Choosing moments to bound the energy of a seven-site cluster with 12 bonds in the Hubbard model

The seven sites have one orbital each, and the 12 bonds are 1–2–3–4–5, 1–3, 1–4, 1–5, 2–4, 2–5, 2–6, 2–7 and 3–5. The Hamiltonian is H = −t Σ hᵢⱼ + U Σ nᵢ↑nᵢ↓, where hᵢⱼ = Σσ (c†ᵢσ cⱼσ + h.c.) hops along a bond. Here t = 1 and U = 3, so energies are in units of t.

E₀ is the lowest energy of this finite lattice model with nine electrons. Which of nine families of constraints raise a lower bound on it most?

Bounds are rounded outwards (lower ones down, upper ones up). Unless stated otherwise, gaps and percentages come from the printed numbers.

The one-electron levels are −4.105, −0.777, 0, 1 (three times) and 1.882, so nine free electrons leave an open shell, with three in the three orbitals at 1, at a total of −6.76. With the interaction, the best determinant found, with Sᶻ = 3/2, gives E₀ ≤ 0.4293, and a Lanczos vector of spin 3/2 over 735 determinants gives E₀ ≤ 0.1808. Their difference, 0.2485, serves as the correlation energy.

A ground state chosen with total Sᶻ = ½ makes the matrix ⟨A†B⟩ positive semidefinite for A, B in any list of operators, and has ⟨A†(Σnᵢ − 9)⟩ = ⟨A†(Sᶻ − ½)⟩ = 0, so the least ⟨H⟩ under these conditions is a lower bound. The first list has 1, cᵢσ, nᵢ, nᵢ↑nᵢ↓, cᵢ↑cᵢ↓, the spins Sᵢ and their adjoints. Averaging over the 48 permutations of the sites that preserve H leaves 68 unknown moments, and the bound is −0.7192. No state has the optimal moments found. They make site 2 empty, single and double with probabilities p₀ = 0.000, p₁ = 1.000 and p₂ = 0.000, for which Cauchy–Schwarz limits √(⟨h₁₂⟩² + ⟨h₂₃⟩² + ⟨h₂₄⟩² + ⟨h₂₅⟩² + ⟨h₂₆⟩² + ⟨h₂₇⟩²) to √(8p₁)(√p₀ + √p₂) = 0.00, yet they have √(0.437² + 0.437² + 0.437² + 0.437² + 1.272² + 1.272²) = 2.00.

At site 1 the equations of motion are
  [c₁↑, H] = −c₂↑ − c₃↑ − c₄↑ − c₅↑ + 3n₁↓c₁↑,
  [n₁↓c₁↑, H] = 3n₁↓c₁↑ − (n₁↓c₂↑ − S⁻₁c₂↓ + c†₂↓c₁↑c₁↓) − (n₁↓c₃↑ − S⁻₁c₃↓ + c†₃↓c₁↑c₁↓) − (n₁↓c₄↑ − S⁻₁c₄↓ + c†₄↓c₁↑c₁↓) − (n₁↓c₅↑ − S⁻₁c₅↓ + c†₅↓c₁↑c₁↓).
They suggest some of these nine candidates, each taken together with adjoints, spin-rotated images and i ↔ j:
- Hubbard operators: nᵢ↓cᵢ↑ on the 7 sites
- bond hops: c†ᵢσ cⱼσ′ on the 12 bonds
- spin-dressed electrons: Sᶻᵢcⱼ↑ + S⁻ᵢcⱼ↓ on the 12 bonds
- pair-dressed holes: c†ⱼ↓cᵢ↑cᵢ↓ on the 12 bonds
- electron triples: cᵢ↑cᵢ↓cⱼ↑ on the 12 bonds
- exchange operators: Sᵢ·Sⱼ on the 12 bonds
- distant spin dressings: Sᶻᵢcₖ↑ + S⁻ᵢcₖ↓ on the 9 pairs i, k two bonds apart
- two-site density matrices: ρ ⪰ 0 on the 12 bonds
- three-site density matrices: ρ ⪰ 0 on the 19 connected triples

Each round tries every candidate left. The table gives the share of the remaining gap that it closes, and the best is kept. A row ends when its family is kept. We stop after five rounds. Figures for sets whose bounds aren't printed use unrounded values.

candidate | round 1 | round 2 | round 3 | round 4 | round 5
Hubbard operators | 66% | 41% | 42%
bond hops | 82%
spin-dressed electrons | 0% | 7% | 18% | 86%
pair-dressed holes | 52% | 26% | 18% | 47% | 68%
electron triples | 0% | 8% | 6% | 19% | 5%
exchange operators | 0% | 0.2% | 9% | 16% | 29%
distant spin dressings | 0% | 0.4% | 0% | 15% | 46%
two-site density matrices | 65% | 12% | 0% | 0% | 0%
three-site density matrices | 80% | 73%

round | added | moments | largest block | seconds for the kept set | E₀ ≥ | gap/correlation energy
1 | bond hops | 158 | 22 | 0.1 | 0.0183 | 65%
2 | three-site density matrices | 509 | 22 | 0.4 | 0.1363 | 18%
3 | Hubbard operators | 509 | 22 | 0.4 | 0.1551 | 10%
4 | spin-dressed electrons | 523 | 22 | 0.8 | 0.1771 | 1.5%
5 | pair-dressed holes | 551 | 22 | 0.9 | 0.1796 | 0.48%

The spin-dressed electrons work together with the Hubbard operators: they raise the bound by 0.008 in round 3, but by 0.0220 in round 4. Once the bond hops are in, the gain from three-site density matrices falls from 0.721 to 0.1180. Leaving one family out of the final set multiplies its gap by 1.08 (bond hops), 11 (three-site density matrices), 7.3 (Hubbard operators), 12 (spin-dressed electrons) and 3.1 (pair-dressed holes).

Here are some uncertified moments of the optima found, beside the symmetry-averaged trial state's. Some spin correlations are left out.

moment | round 1 | round 2 | round 5 | trial state
⟨n₁⟩ | 1.208 | 1.208 | 1.211 | 1.212
⟨n₂⟩ | 1.123 | 1.115 | 1.117 | 1.117
⟨n₆⟩ | 1.522 | 1.527 | 1.519 | 1.518
⟨n₁↑n₁↓⟩ | 0.209 | 0.212 | 0.218 | 0.218
⟨n₂↑n₂↓⟩ | 0.244 | 0.246 | 0.254 | 0.255
⟨n₆↑n₆↓⟩ | 0.533 | 0.542 | 0.535 | 0.534
⟨h₁₂⟩ | 0.402 | 0.381 | 0.358 | 0.357
⟨h₁₃⟩ | 0.403 | 0.413 | 0.423 | 0.423
⟨h₂₆⟩ | 1.199 | 1.197 | 1.217 | 1.219
⟨S₁·S₂⟩ | – | 0.013 | 0.0005 | 0.001
⟨S₁·S₃⟩ | – | 0.120 | 0.138 | 0.139
⟨S₂·S₆⟩ | – | −0.196 | −0.202 | −0.202

The mean occupations per one-electron orbital, each rounded on its own, are:

level | round 1 | round 2 | round 5 | trial state
−4.105 | 1.986 | 1.985 | 1.989 | 1.989
−0.777 | 1.921 | 1.931 | 1.915 | 1.915
0.000 | 1.966 | 1.952 | 1.963 | 1.964
1.000 | 1.007 | 1.001 | 1.000 | 1.000
1.882 | 0.106 | 0.130 | 0.133 | 0.132

With the multipliers checked in interval arithmetic, the families kept give 0.1796 ≤ E₀ ≤ 0.1808. For other values of U, here is the bracket with the first list and Hubbard operators, and the share of it that one more family closes.

U | −8 | −2 | 1 | 2 | 4 | 8 | 16
E₀ ≤ | −36.123 | −13.548 | −4.356 | −2.047 | 2.350 | 10.709 | 26.940
E₀ ≥ | −36.939 | −13.826 | −4.423 | −2.242 | 1.963 | 10.058 | 26.088
bond hops | 60% | 88% | 61% | 69% | 66% | 63% | 59%
spin-dressed electrons | 36% | 32% | 82% | 85% | 84% | 86% | 85%
pair-dressed holes | 30% | 22% | 11% | 10% | 7% | 10% | 4%
electron triples | 0% | 0% | 0% | 0% | 0% | 0% | 0%
exchange operators | 0% | 0% | 0% | 0% | 0% | 0% | 0%
distant spin dressings | 4% | 2% | 27% | 12% | 3% | 6% | 5%
two-site density matrices | 53% | 40% | 70% | 79% | 76% | 62% | 55%
three-site density matrices | 71% | 62% | 86% | 85% | 80% | 74% | 70%